A moment hierarchy for spins 1 on a tetrahedron inside an eight-membered ring

All 12 sites have spin s = 1. H = Σ J Sᵢ·Sⱼ over 26 bonds:
J = 3 on 1–6, 1–12, 2–6, 2–8, 3–8, 3–10, 4–10, 4–12
J = 2 on 1–2, 1–3, 1–4, 1–5, 2–3, 2–4, 2–7, 3–4, 3–9, 4–11
J = 1 on 5–6, 5–12, 6–7, 7–8, 8–9, 9–10, 10–11, 11–12
It has 531,441 states and 8 site symmetries. Enclose its ground-state energy E₀.

Bounds are rounded outwards (lower ones down, upper ones up). Gaps and percentages come from the printed bounds.

Luttinger–Tisza. As a matrix, J + diag(μ) ⪰ 0 for μ = 6.81 on {1,2,3,4}, 1.23 on {5,7,9,11} and 4.05 on {6,8,10,12}. Then H + ½Σ μSᵢ² is a sum of squares, and E₀ ≥ −½Σ μ s(s+1) = −½(4×6.81×2 + 4×1.23×2 + 4×4.05×2) ≥ −48.360. With s² instead, unentangled states have ⟨H⟩ ≥ −24.180.

Or split H into solvable pieces and their symmetry images, and add up the minima. S(A) sums the spins on the sites A:
  (2/3) S₁·S(3,6,12) ≥ −(2/3)×1×(3 + 1) = −8/3; likewise S₂·S(4,6,8), S₃·S(1,8,10) and S₄·S(2,10,12)
  (1/3) S(1,2,3,4)² ≥ 0
  (2/3) S(1,2,6)² ≥ 0; likewise S(1,4,12)², S(2,3,8)² and S(3,4,10)²
  (1/2) S(1,5,6)² ≥ 0 [8 images]
Pairs in several pieces get their full J: 4/3 + 2/3 = 2 on 1–2; 3×2/3 = 2 on 1–3; 2×1 = 2 on 1–5; 4/3 + 1 + 2/3 = 3 on 1–6 (and pairs equivalent by symmetry). Subtract the squares' s(s+1) terms, (64/3)×2 = 128/3. So E₀ ≥ −4×8/3 − 128/3 = −160/3. Luttinger–Tisza's optimum would make (2/3) S₁·S(3,6,12) ≈ −3.00, below its minimum.

Matrix-product states of spin 0 keeping 10, 30, 100 and 141 multiplets (1 s) certify E₀ ≤ −33.112, −33.831, −33.935 and −33.935. From below, minimize ⟨H⟩ over moments that obey ⟨O†O⟩ ≥ 0 for O in a growing span of operators, and two commutator conditions that any ground state meets. Quadratics are Sᵢ·Sⱼ, Sᵢ×Sⱼ and the symmetric traceless tensors SᵢᵃSⱼᵇ (also with i = j). Gaps are relative to the best trial energy, −33.935:
  the identity and the 12 spins, which is Luttinger–Tisza with the best μ (13 moments, <0.1 s): E₀ ≥ −48.347, gap 42%
  + quadratics on the 26 bonds (163 moments, <0.1 s): E₀ ≥ −36.781, gap 8.4%
  + quadratics on 54 pairs within distance 2 (320 moments, 0.2 s): E₀ ≥ −36.222, gap 6.7%
  + quadratics on all 66 pairs (330 moments, 0.3 s): E₀ ≥ −35.982, gap 6.0%
  + ⟨[H, Sᵢ·Sⱼ×Sₖ]⟩ = 0 (330 moments, 0.3 s): E₀ ≥ −35.918, gap 5.8%
  + ⟨[O†, [H, O]]⟩ ≥ 0 (330 moments, 1 s): E₀ ≥ −35.679, gap 5.1%
  + Sᵢ(Sⱼ·Sₖ) and Sᵢ·Sⱼ×Sₖ on connected sites (2529 moments, 9 s): E₀ ≥ −34.833, gap 2.6%
So −2.9028 ≤ E₀/12 ≤ −2.8279. Entanglement gains at least −24.18 + 33.935 = 9.755, and the enclosure's width, 0.898, is 9.2% of that.

The quadratics gain 12.365 in reaching −35.982. That bound falls to −37.521 (12% of the gain lost) without Sᵢ·Sⱼ, falls to −43.374 (60% of the gain lost) without Sᵢ×Sⱼ and falls to −36.057 (under 1% of the gain lost) without the tensors.

Uncertified mean ⟨Sᵢ·Sⱼ⟩ in the last relaxation (trial state in brackets), for 50 of the 66 pairs:
  distance 1: −0.026 (−0.004) on 4 pairs like 1–2, −0.798 (−0.743) on 2 pairs like 1–3, −0.737 (−0.940) on 4 pairs like 1–5, −0.963 (−0.928) on 8 pairs like 1–6, −0.302 (−0.143) on 8 pairs like 5–6
  distance 2: 0.259 (0.216) on 8 pairs like 1–7, 0.284 (0.195) on 8 pairs like 1–8
  distance 3: −0.695 (−0.673) on 8 pairs like 5–8
The pieces' gap of 57% arises as the trial state's unrounded correlations give (2/3) S₁·S(3,6,12) ≈ −1.73 against −8/3, (1/3) S(1,2,3,4)² ≈ 1.7 against 0, (2/3) S(1,2,6)² ≈ 1.5 against 0 and 0.5 S(1,5,6)² ≈ 0.99 against 0.

With ⟨H⟩ at most the trial energy, quadratics and commutators certify that in any ground state ⟨Sᵢ·Sⱼ⟩, averaged over the 4 pairs like 1–2, is in [−0.459, 0.308], which leaves its sign open. Likewise S(S+1) ≤ 14.2, so the total spin is at most 3.